Replacing the long-range repulsion in a C₁₁H₁₁ radical with one square by a short-range lower bound

The molecule is C₁₁H₁₁, with the SMILES [CH2]C=CC(=CC=C)C1=CC=C1. Its 11 carbons, numbered in that order, have one π orbital each, and the 11 bonds are 1–2–…–7, 8–9–10–11, 4–8 and 8–11. The Hamiltonian is H = −t Σ hᵢⱼ + U Σ nᵢ↑nᵢ↓ + Σ Vᵢⱼ(nᵢ − 1)(nⱼ − 1), where hᵢⱼ = Σσ (c†ᵢσ cⱼσ + h.c.) hops along a bond. Here t = 2.4 eV and U = 11.26 eV. The geometry is idealized as flat, with bonds of 1.4 Å, regular rings, radial bonds from the rings and 120° angles in the chains; 1–2–3–4, 2–3–4–5, 8–4–5–6, 3–4–8–9 and 4–5–6–7 are trans. The last sum has each pair of atoms once. At r Å apart, Vᵢⱼ is Ohno's form U/√(1 + (Ur/14.4)²) rounded to 0.01 eV, which at the shortest distances gives 7.59 eV at 1.40 Å, 6.11 eV at 1.98 Å and 5.25 eV at 2.425 Å.

E₀ is the lowest energy of this finite Pariser–Parr–Pople model with 11 π electrons. How much of the repulsion can a short-range model keep, while staying below it as an operator?

Bounds are rounded outwards (lower ones down, upper ones up), and the uniform repulsion W is rounded down. Errors come from the printed numbers.

Up to one-body terms the repulsion is ½Σᵢⱼ Vᵢⱼnᵢnⱼ, with Vᵢᵢ = U. Some of its rows are:
atom 1: 11.26, 7.59, 5.25, 3.67, 2.87, 2.77, 2.20, 3.28, 2.52, 2.57, 3.38
atom 2: 7.59, 11.26, 7.59, 5.25, 3.67, 3.28, 2.51, 4.68, 3.30, 3.31, 4.70
atom 3: 5.25, 7.59, 11.26, 7.59, 5.25, 4.68, 3.28, 5.25, 3.60, 3.24, 4.30
atom 4: 3.67, 5.25, 7.59, 11.26, 7.59, 5.25, 3.67, 7.59, 4.99, 3.98, 4.99
atom 5: 2.87, 3.67, 5.25, 7.59, 11.26, 7.59, 5.25, 5.25, 4.30, 3.24, 3.60
atom 6: 2.77, 3.28, 4.68, 5.25, 7.59, 11.26, 7.59, 3.67, 3.08, 2.50, 2.79

Put xᵢ = nᵢ − 1, so that Σxᵢ = 0; all eigenvalues below are on such neutral vectors. If V − W is positive semidefinite on them, dropping ½x·(V − W)x can only lower the energy. This is Onsager's argument, and it leaves the repulsion W and a one-body potential. The simpler model's ground state, tried in the full H, also gives an upper bound. A uniform on-site W can be as large as V's least eigenvalue, 1.735 eV, whose charge pattern is (0.03, −0.12, 0.29, −0.56, 0.29, −0.15, 0.03, 0.53, −0.29, 0.20, −0.26). With W = 1.73 eV, the dropped term's mean in H's numerical ground state is spread over V's eigenvectors as follows.

eigenvalue v | ⟨x²⟩ along it | ½(v − 1.73)⟨x²⟩
1.735 | 0.5839 | 0.001
2.275 | 0.5143 | 0.140
2.772 | 0.5734 | 0.299
3.205 | 0.4889 | 0.361
4.567 | 0.3392 | 0.481
4.710 | 0.3141 | 0.468
5.326 | 0.3059 | 0.550
9.553 | 0.1843 | 0.721
14.963 | 0.0585 | 0.387
17.867 | 0.0458 | 0.370

A small semidefinite program then chooses, for each of three ranges, a W that is positive semidefinite on neutral vectors and makes that mean nearly least, and V − W ⪰ 0 is checked exactly after rounding. The table has each entry where some W isn't 0.

atom or pair | V | W on-site | W up to one bond | W up to two bonds
1 | 11.26 | 5.02 | 6.01 | 8.22
2 | 11.26 | 1.35 | 3.21 | 6.32
3 | 11.26 | 3.19 | 4.14 | 5.66
4 | 11.26 | 0.31 | 4.58 | 5.13
5 | 11.26 | 3.39 | 3.85 | 5.78
6 | 11.26 | 0.86 | 3.50 | 6.59
7 | 11.26 | 5.62 | 6.85 | 8.82
8 | 11.26 | 1.83 | 2.67 | 5.67
9 | 11.26 | 0.97 | 4.27 | 6.83
10 | 11.26 | 3.31 | 6.25 | 8.39
11 | 11.26 | 1.58 | 4.85 | 6.46
1–2 | 7.59 | 0 | 1.28 | 3.94
2–3 | 7.59 | 0 | 0.68 | 2.84
3–4 | 7.59 | 0 | 1.44 | 2.04
4–5 | 7.59 | 0 | 1.42 | 2.00
4–8 | 7.59 | 0 | 1.07 | 1.94
5–6 | 7.59 | 0 | 0.47 | 2.86
6–7 | 7.59 | 0 | 1.81 | 4.34
8–9 | 7.59 | 0 | 0.18 | 3.01
8–11 | 7.59 | 0 | 0.71 | 2.71
9–10 | 7.59 | 0 | 1.85 | 4.24
10–11 | 7.59 | 0 | 2.23 | 4.12
1–3 | 5.25 | 0 | 0 | 1.67
2–4 | 5.25 | 0 | 0 | 0.45
3–5 | 5.25 | 0 | 0 | 0.30
3–8 | 5.25 | 0 | 0 | 0.37
4–6 | 5.25 | 0 | 0 | 0.47
4–9 | 4.99 | 0 | 0 | 0.20
4–11 | 4.99 | 0 | 0 | 0.21
5–7 | 5.25 | 0 | 0 | 1.80
5–8 | 5.25 | 0 | 0 | 0.47
8–10 | 6.11 | 0 | 0 | 2.30
9–11 | 6.11 | 0 | 0 | 2.38

Each interacting model's energy is certified by Barta's inequality in Lieb's cone of spin-reflection-positive states, in about 1.5 s. The best determinant found gives −20.656 eV, which is 1.087 eV above the last row's upper bound. Errors are measured from that bound, as shares of this correlation energy.

W | largest eigenvalue of V − W | dropped term's mean in H's state | Σ⟨nᵢ↑nᵢ↓⟩ in the simpler model | E₀ ≥ | E₀ ≤ | lower bound's error
none (Hartree) | 17.87 | 6.726 | degenerate | −30.282 | – | 786%
uniform on-site | 16.14 | 3.778 | 2.15 | −26.292 | −20.731 | 418%
on-site | 15.47 | 2.700 | 2.00 | −24.987 | −21.016 | 298%
up to one bond | 11.03 | 1.092 | 1.82 | −22.960 | −21.587 | 112%
up to two bonds | 3.82 | 0.620 | 1.77 | −22.392 | −21.712 | 60%
all of V | 0.00 | 0.000 | 1.70 | −21.744 | −21.743 | –

Cutting V off in the fluctuations x, while keeping the one-body potential, isn't safe. Taking U alone or U and the bonds' Vᵢⱼ as W leaves least eigenvalues of −9.53 and −10.41 eV in V − W, and gives energies of about −12.935 and −30.381 eV, the first of which is above E₀.